Bose–Hubbard model on the anisotropic triangular lattice at filling 3/4

Each site of the infinite anisotropic triangular lattice (parallel chains, joined by zigzag bonds) holds any number of bosons, n = b†b. A site has 2 chain bonds and 4 zigzag bonds.
H = −Σ_chain K_ij − 2 Σ_zigzag K_ij + Σ u_i, with K_ij = b_i†b_j + h.c. and u = 15n(n − 1).
Bound e, the lowest energy per site at mean density ⟨n⟩ = 3/4.

Bounds and percentage ranges are rounded outwards (lower ends down, upper ends up). Gaps and other percentages come from the printed numbers.

Anderson's bound writes H as a sum of overlapping cluster Hamiltonians h, each at least its lowest level. Single bonds need no chemical potential here. Each h conserves N = Σ n, so small N can be diagonalized (levels at or near the minimum are rounded down, to certified floors). For the tail of large N, h is bounded by a sum of one-site floors, since ±K_ij ≤ n_i + n_j.
A chain bond has h = −K₁₂ + 0.1(u₁ + u₂). On |1, 1⟩, |2, 0⟩ (symmetrized) it is [0, −2; −2, 3]. For N = 0…2 the lowest levels are 0, −1.0001, −1.0001. For whole n the floor is 1.5n² − 2.5n ≥ 2n − 3 on each end, so h ≥ 2N − 6, which is at least 0 from N = 3 on.
A zigzag bond has 2 times the h of a chain bond.
So e ≥ −1.0001 + 2 × (−2.0002) ≥ −5.001.

For the star of bonds around a site, let h be 0.54u − 1.05n at the centre, plus the mean of 0.09u − 0.21n − K over its 2 chain neighbours, plus the mean of 0.37u − 0.57n − 4K over its 4 zigzag neighbours. For N = 0…8 the lowest levels are 0, −2.764, −3.935, −4.691, −5.161, −5.4004, −5.396, −5.05, −4.233, and none is below −3.083 from there to N = 12. For whole n the floor is 8.1n² − 14.15n ≥ 2n − 8.05 on the centre, 0.675n² − 1.28n ≥ 2n − 3.86 on each of 2 tips and 1.3875n² − 2.53n ≥ 2n − 3.51 on each of 4 tips, so h ≥ 2N − 29.81, which is at least −3.81 from N = 13 on. The stars add up to H with u replaced by u − 1.83n, so e ≥ 1.3725 − 5.4004 ≥ −4.028.

Trial states bound e from above. The best Gutzwiller product of one-site states that was found has probabilities P(0), P(1), … ≈ 0.309, 0.633, 0.057, 0.001, <0.001, … with |⟨b⟩| = 0.72. From its unrounded amplitudes, on-site energy 1.8 and hopping −5.242 give e ≤ −3.442. Products of clusters of 2 sites, holding 1/4 of the zigzag bonds, give −3.480. Those of 3 sites, holding 1/3 of the chain bonds and 1/3 of the zigzag bonds, give −3.504. Those of 4 sites, holding 1/4 of the chain bonds and 1/2 of the zigzag bonds, give −3.534.

In the table, a cluster's bonds first have equal weights within a class, each with its share of its ends. Then each u, n and bond gets its own weight. The chemical potential is optimized for every entry. Sectors up to the listed N are certified one by one, on symmetric states, which hold the lowest level by Perron–Frobenius. A star's rim is the bonds among its tips. Gaps from the reweighted bounds to −3.534 are relative to T = 5.27, the size of the hopping energy in the cluster product.
clusters | sites | N ≤ | states in the largest sector | e ≥ (equal) | e ≥ (reweighted) | gap | seconds
bonds | 2, 2 | 24 | 13 | −5.001 | −5.001 | 28% | 0.2
triangles | 3 | 6 | 16 | −4.621 | −4.620 | 21% | 0.09
two triangles on one bond | 4, 4 | 7 | 60 | −4.511 | −4.495 | 18% | 0.3
stars | 7 | 13 | 1648 | −4.036 | −4.027 | 9.4% | 1
stars with their rims | 7 | 11 | 3234 | −4.076 | −4.018 | 9.2% | 1

Once averaged over the lattice's symmetries, a state has the same ⟨n⟩, ⟨u⟩ and ⟨K⟩ throughout each class, and reweighting exploits that. The optimum of the equally weighted stars with their rims has these uncertified averages:
part | averages | its best share of the class's u or K
α: 1 site of degree 6 | ⟨n⟩ = 0.75, ⟨u⟩ = 1.68 | 0.49
β: 2 sites of degree 3 | ⟨n⟩ = 0.75, ⟨u⟩ = 1.55 | 0.14
γ: 4 sites of degree 3 | ⟨n⟩ = 0.75, ⟨u⟩ = 1.53 | 0.37
2 chain bonds α–β | ⟨K⟩ = 1.08 | 1.00
4 zigzag bonds α–γ | ⟨K⟩ = 1.12 | 0.89
4 zigzag bonds β–γ | ⟨K⟩ = 1.16 | 0.11
2 chain bonds γ–γ | ⟨K⟩ = 1.09 | <0.01
After reweighting, ⟨u⟩ = 1.57 on sites, ⟨K⟩ = 1.08 to 1.09 on chain bonds and ⟨K⟩ = 1.13 on zigzag bonds. Leaving the weights of n, of u or of the bonds unoptimized gives −4.028, −4.071 or −4.075. With all weights free, also making equivalent sites agree on every P(n) up to n = 4 adds nothing visible. At the reweighted optimum (−4.018) the 7-site cluster has N = 5 and 6 with weights 0.75 and 0.25, and P(n) ≈ 0.302, 0.647, 0.050, 0.001, <0.001, … on a site of degree 6, against 0.307, 0.637, 0.055, 0.001, <0.001, … in the cluster product. Thus −4.018 ≤ e ≤ −3.534, and the Gutzwiller bound is too high by 1.7% to 11% of T.

With the hopping scaled by s, using reweighted stars with their rims:
s | e ≥ | Gutzwiller e ≤ | its largest |⟨b⟩|
1/4 | −0.666 | −0.537 | 0.50
1/2 | −1.571 | −1.258 | 0.58
3/4 | −2.700 | −2.230 | 0.66
5/4 | −5.478 | −4.827 | 0.76
3/2 | −7.035 | −6.327 | 0.79
2 | −10.331 | −9.535 | 0.81
As e is concave in s, the true hopping energy at s = 1 is at least (−10.331 + 3.534)/1 = −6.797 and at most (−3.534 + 1.571)/0.5 = −3.926.